Quantum free energy of scalar vibrations on a three-dimensional net with coordination 3, 4, 7 and 8 at T = 1/8

The infinite net has sites A, B, C and D in each cell (r₁,r₂,r₃). The bonds are A–A(0,0,1), A–C, A–D, A–D(1,0,0), A–D(0,0,−1), A–D(1,0,−1), B–D, B–D(0,−1,0), B–D(0,0,−1), C–C(0,0,1), C–D(0,−1,0) and their translates, where a bare letter means cell 0. Each site has one displacement u, with mass 1 on A, B, D and 2 on C. Bonds have energy ½κ(u − u′)², with κ = 1 on every bond. With ħ and Boltzmann's constant 1, bound W, the excess of the quantum over the classical free energy per mode.

Bounds are rounded outwards (lower ones down, upper ones up), and the gaps between them come from the printed numbers. The factor by which the site weights grow is rounded up to a multiple of 1/2.

W is the mean of g = T ln(sinh y/y), y = 4√x, over the eigenvalues x = ω² of D, the matrix of force constants with each row divided by the mass of its site. As a sum of T ln(1 + x/ν²) over Matsubara frequencies ν, g(x) has derivatives of alternating sign. The absolute entries of D map the site weights (3, 1, 1, 3) to (40, 12, 6, 40), at most 27/2 times as much, so x ≤ 27/2.

Site A has one spring to mass 2 and six springs to mass 1, so Dᵢᵢ = 7 and (D²)ᵢᵢ = 7² + 1/2 + 6×1 = 111/2.
Site B has three springs to mass 1, so Dᵢᵢ = 3 and (D²)ᵢᵢ = 3² + 3×1 = 12.
Site C has two springs to mass 2 and two springs to mass 1, so Dᵢᵢ = 2 and (D²)ᵢᵢ = 2² + 2×1/4 + 2×1/2 = 11/2.
Site D has one spring to mass 2 and seven springs to mass 1, so Dᵢᵢ = 8 and (D²)ᵢᵢ = 8² + 1/2 + 7×1 = 143/2.

For k = 0, 1, …, the moments mₖ = ⟨xᵏ⟩ begin 1, 5, 289/8, 2461/8, 89987/32, 213085/8, 16501193/64, 162237311/64. The means of (27/2 − x)xᵏ begin 17/2, 251/8, 2881/16, 42907/32, 724969/64, 6511987/64.

A Gauss, Radau or Lobatto rule replaces the spectrum by a few weighted nodes with the same moments up to order K, fixing none, one or both ends of x's range as nodes. The others are the roots of a polynomial that is orthogonal under the weight which vanishes at those ends. The rule integrates a Hermite interpolant of g, whose remainder has one sign, so rules with a node at 0 give lower bounds and the others upper bounds.
K = 1: Lobatto gives (17/27) g(0) + (10/27) g(27/2), so W ≥ 0.523.
   Gauss gives g(5), so W ≤ 0.758.
K = 2: Radau gives (89/289) g(0) + (200/289) g(289/40), so W ≥ 0.664.
   Radau gives (578/667) g(251/68) + (89/667) g(27/2) ≈ 0.5365 + 0.1887, so W ≤ 0.726.
K = 3: Lobatto gives 0.2247 g(0) + 0.7044 g(2881/502) + 0.07091 g(27/2) ≈ 0 + 0.584 + 0.100, so W ≥ 0.684.
   Gauss, from the roots of 712x² − 8128x + 14919, gives 0.6038 g(2.298) + 0.3962 g(9.118) ≈ 0.2693 + 0.4405, so W ≤ 0.710.
K = 4: Radau, from the roots of 59676x² − 754564x + 1780159, gives 0.091640 g(0) + 0.57082 g(3.138) + 0.33754 g(9.506) ≈ 0 + 0.3164 + 0.3851, so W ≥ 0.7015.
   Radau, from the roots of 69906x² − 735707x + 1234748, gives 0.5575 g(2.096) + 0.4223 g(8.429) + 0.02017 g(27/2) ≈ 0.2329 + 0.4470 + 0.0285, so W ≤ 0.7084.
K = 5: Lobatto, from the roots of 617374x² − 7294019x + 15476565, gives 0.06637 g(0) + 0.5558 g(2.772) + 0.3683 g(9.042) + 0.009549 g(27/2) ≈ 0 + 0.2828 + 0.4073 + 0.0135, so W ≥ 0.7036.
   Gauss, from the roots of 1305076x³ − 22314380x² + 105285413x − 121794092, gives 0.4380 g(1.722) + 0.2979 g(5.472) + 0.2641 g(9.904) ≈ 0.1587 + 0.2393 + 0.3091, so W ≤ 0.7071.

Gaps are relative to the last row's midpoint, W ≈ 0.706, and some odd K are skipped.
K | W ≥ | W ≤ | gap/W
6 | 0.7053 | 0.7068 | 0.21%
7 | 0.70569 | 0.70649 | 0.11%
8 | 0.70604 | 0.70642 | 0.054%
10 | 0.706233 | 0.706329 | 0.014%
12 | 0.706280 | 0.706308 | 0.0040%
14 | 0.7062909 | 0.7063001 | 0.0013%
16 | 0.7062945 | 0.7062976 | 0.00044%
These rules and 16 exact moments took 0.2 s. The Wigner–Kirkwood series begins 5/3 − 289/45 + 157504/2835 − 2879584/4725 ≈ −558.6, with growing terms. Over a range of T, K = 8 gives:
T | W ≥ | W ≤
1/2 | 0.349206 | 0.349207
1/4 | 0.535311 | 0.535332
1/8 | 0.70604 | 0.70642
1/16 | 0.8336 | 0.8349
1/32 | 0.9186 | 0.9208

The derivatives of √x and ln x alternate too, so the K = 16 rules put the zero-point energy per mode at 1.04922 ≤ ⟨ω⟩/2 ≤ 1.04951. For the classical free energy T⟨ln(ω/T)⟩ they give only the upper bound 0.3432, since the lower rule has a node at ω = 0.